Temple and Schur bounds for Cu₃Mn as a cubane

Sites 1, 2, 4 are Cu²⁺ (s = 1/2); site 3 is Mn²⁺ (s = 5/2). H = Σ J Sᵢ·Sⱼ over 6 bonds (model values, cm⁻¹):
J = 30 on 1–2, 1–3, 2–3
J = 20 on 1–4, 2–4
J = 10 on 3–4
Bound E(S), the lowest energy of total spin S, and find the ground state's spin.

Bounds are rounded outwards (lower ones down, upper ones up), and the squared elements w and the terms of Schur's sum are rounded up. Errors and differences come from the printed numbers.

With S(…) summing spins, H is H₀ = 30 S₁·S₃ + 10 S(1,3)·S₄ + 30 S(1,3,4)·S₂ plus V = 10 S₁·S₄ − 10 S₂·S₄. If S(1,3) and S(1,3,4) have spins a and b, H₀ has Kambe's levels ε = 10 a(a+1) − 10 b(b+1) + 15 S(S+1) − 157.5. Piece by piece,
  10 S₁·S₄ ≥ −10×(1/2)×(1/2 + 1) = −7.5
  −10 S₂·S₄ ≥ −10×(1/2)×(1/2) = −2.5
So V ≥ −7.5 − 2.5 = −10.

By Weyl, a sector's nth level is at least its nth ε − 10; ρ is this bound for n = 2. Its first Kambe state has ⟨H⟩ = η ≥ E, where each bond of V adds J × projection factors × the dot product of the groups it joins. V's squared elements w to other states follow from 6j symbols, and only nonzero ones are listed. Temple gives E ≥ η − Σw/(ρ − η) if η < ρ. The Schur complement gives E ≥ L if L < ρ and Σ w/(ε − 10 − L) ≤ η − L.

S = 2, 3 multiplets: (a, b) = (2, 5/2) at ε = −95, (2, 3/2) at −45, (3, 5/2) at −35.
  η = −95 + 10×(−1/6) − 10×(1/5)×(−7/4) = −559/6, between −93.1667 and −93.1666, and ρ = −55.
  To (2, 3/2) at −45: w = 10²×6/25 = 24
  To (3, 5/2) at −35: w = 10²×35/144 < 24.31
  Temple: E ≥ −93.1667 − 48.31/38.1666 ≥ −94.433.
  Schur: L = −94.272 works, as 24/39.272 + 24.31/49.272 ≤ 0.6112 + 0.4934 = 1.1046 ≤ 1.1053.

S = 1, 1 multiplet: (a, b) = (2, 3/2) at ε = −105.
  η = −105 + 10×(−1/6)×(−3/2) − 10×(−1/5)×(−5/4) = −105, which is E.

Diagonalization certifies −94.0754 ≤ E(2) ≤ −94.0753. Errors from that upper end, relative to η − E ≈ −93.1666 + 94.0753 = 0.9087, with Schur and Ritz keeping the lowest Kambe states exactly:
  Weyl: ≥ −105 (1202%)
  Temple: ≥ −94.433 (39%)
  1 state: ≥ −94.272 (22%), ≤ −93.1666 (100%)
  2 states: ≥ −94.114 (4.3%), ≤ −93.622 (50%)
Second-order perturbation theory, −93.1666 − 24/50 − 24.31/60 ≈ −94.052, is too high by 2.6% of η − E.

For other spins Weyl gives E(3) ≥ −25 from (3, 7/2), E(4) ≥ 95 from (3, 7/2). So S = 1 is lowest, by between −94.0754 + 105 = 10.9246 and −94.0753 + 105 = 10.9247 cm⁻¹.